A ±J spin glass on the kagome lattice, repeating every 27 sites

The infinite kagome lattice consists of the integer points (x, y) with x and y not both even, with metric R² = x² + xy + y². Spins σ = ±1 have H = −Σ J σσ′, with bonds on the pairs at R² = 1. The couplings have periods (6,0) and (0,6). A cell's sites are a (1,0), b (3,0), c (5,0), d (0,1), e (1,1), f (2,1), g (3,1), h (4,1), i (5,1), j (1,2), k (3,2), l (5,2), m (0,3), n (1,3), o (2,3), p (3,3), q (4,3), r (5,3), s (1,4), t (3,4), u (5,4), v (0,5), w (1,5), x (2,5), y (3,5), z (4,5), A (5,5). Two letters name a bond, which may cross into the next cell. Unless listed, J = 1.

Sample 1: J = −1 on ae, cv, de, ej, fj, gh, hk, jm, kp, ns, pt, sv, tx, ty, uA, vw, yz.
Sample 2: J = −1 on ax, bf, by, cv, dl, ef, fg, fj, gk, il, jn, ko, qr, uz, uA, vw, xy.
Sample 3: J = −1 on by, ci, ej, fg, gh, gk, jn, lq, mn, ns, op, sv, uz, zA.
Sample 4: J = −1 on ad, aw, bf, cv, de, ef, gh, ko, lq, lr, pq, qt, ty.

Bound each sample's ground-state energy per cell, E₀, over all configurations of the infinite lattice.

Per cell, E = −S + 2W, where S is the sum of the strengths |J|, and W is that sum over the broken (positive) terms. A loop with a negative product of J is frustrated: it must break a bond. If such loops are weighted so that those through each term add to at most its strength, their total weight is at most W. Those tried here repeat no letter, and loops must close in the infinite lattice.

Sample 1 has S = 54. Its shortest candidates have 3 terms (byz, cvA, jmn, kop, nos, pqt, uzA), and the best weights give W ≥ 7.
The certificate puts weight 1 on byz, cvA, jmn, kop, nos, pqt, uzA. So E₀ ≥ −54 + 2·7 = −40.
Setting σ = +1 only on b, e, f, g, k, t, v, z, A breaks by, cA, jm, ko, ns, qt, uz, so W = 7 and E₀ = −40.

Sample 2 has S = 54. Its shortest candidates have 3 terms (awx, byz, cvA, ghk, jmn, kop, lqr, svw, txy), and the best weights give W ≥ 9.
The certificate puts weight 1 on awx, byz, cvA, ghk, jmn, kop, lqr, svw, txy. So E₀ ≥ −54 + 2·9 = −36.
Setting σ = +1 only on f, l, m, n, o, r, s, u, w, x breaks aw, by, cv, gk, jm, lq, op, sv, tx, so W = 9 and E₀ = −36.

Sample 3 has S = 54. Its shortest candidates have 3 terms (bfg, byz, chi, efj, kop, lqr, nos, svw), and the best weights give W ≥ 8.
The certificate puts weight 1 on bfg, byz, chi, efj, kop, lqr, nos, svw. So E₀ ≥ −54 + 2·8 = −38.
Setting σ = +1 only on b, g, n, o, s, z breaks bf, ci, ej, ko, lq, ns, sw, yz, so W = 8 and E₀ = −38.

Sample 4 has S = 54. Its shortest candidates have 3 terms (awx, bfg, cvA, efj, ghk, kop, txy), and the best weights give W ≥ 7.
The certificate puts weight 1 on awx, bfg, cvA, efj, ghk, kop, txy. So E₀ ≥ −54 + 2·7 = −40.
Setting σ = +1 only on c, d, f, h, i, k, l, p, t breaks aw, cA, fg, fj, gk, op, tx, so W = 7 and E₀ = −40.

All this took 0.3 s, with the cell's loops already listed.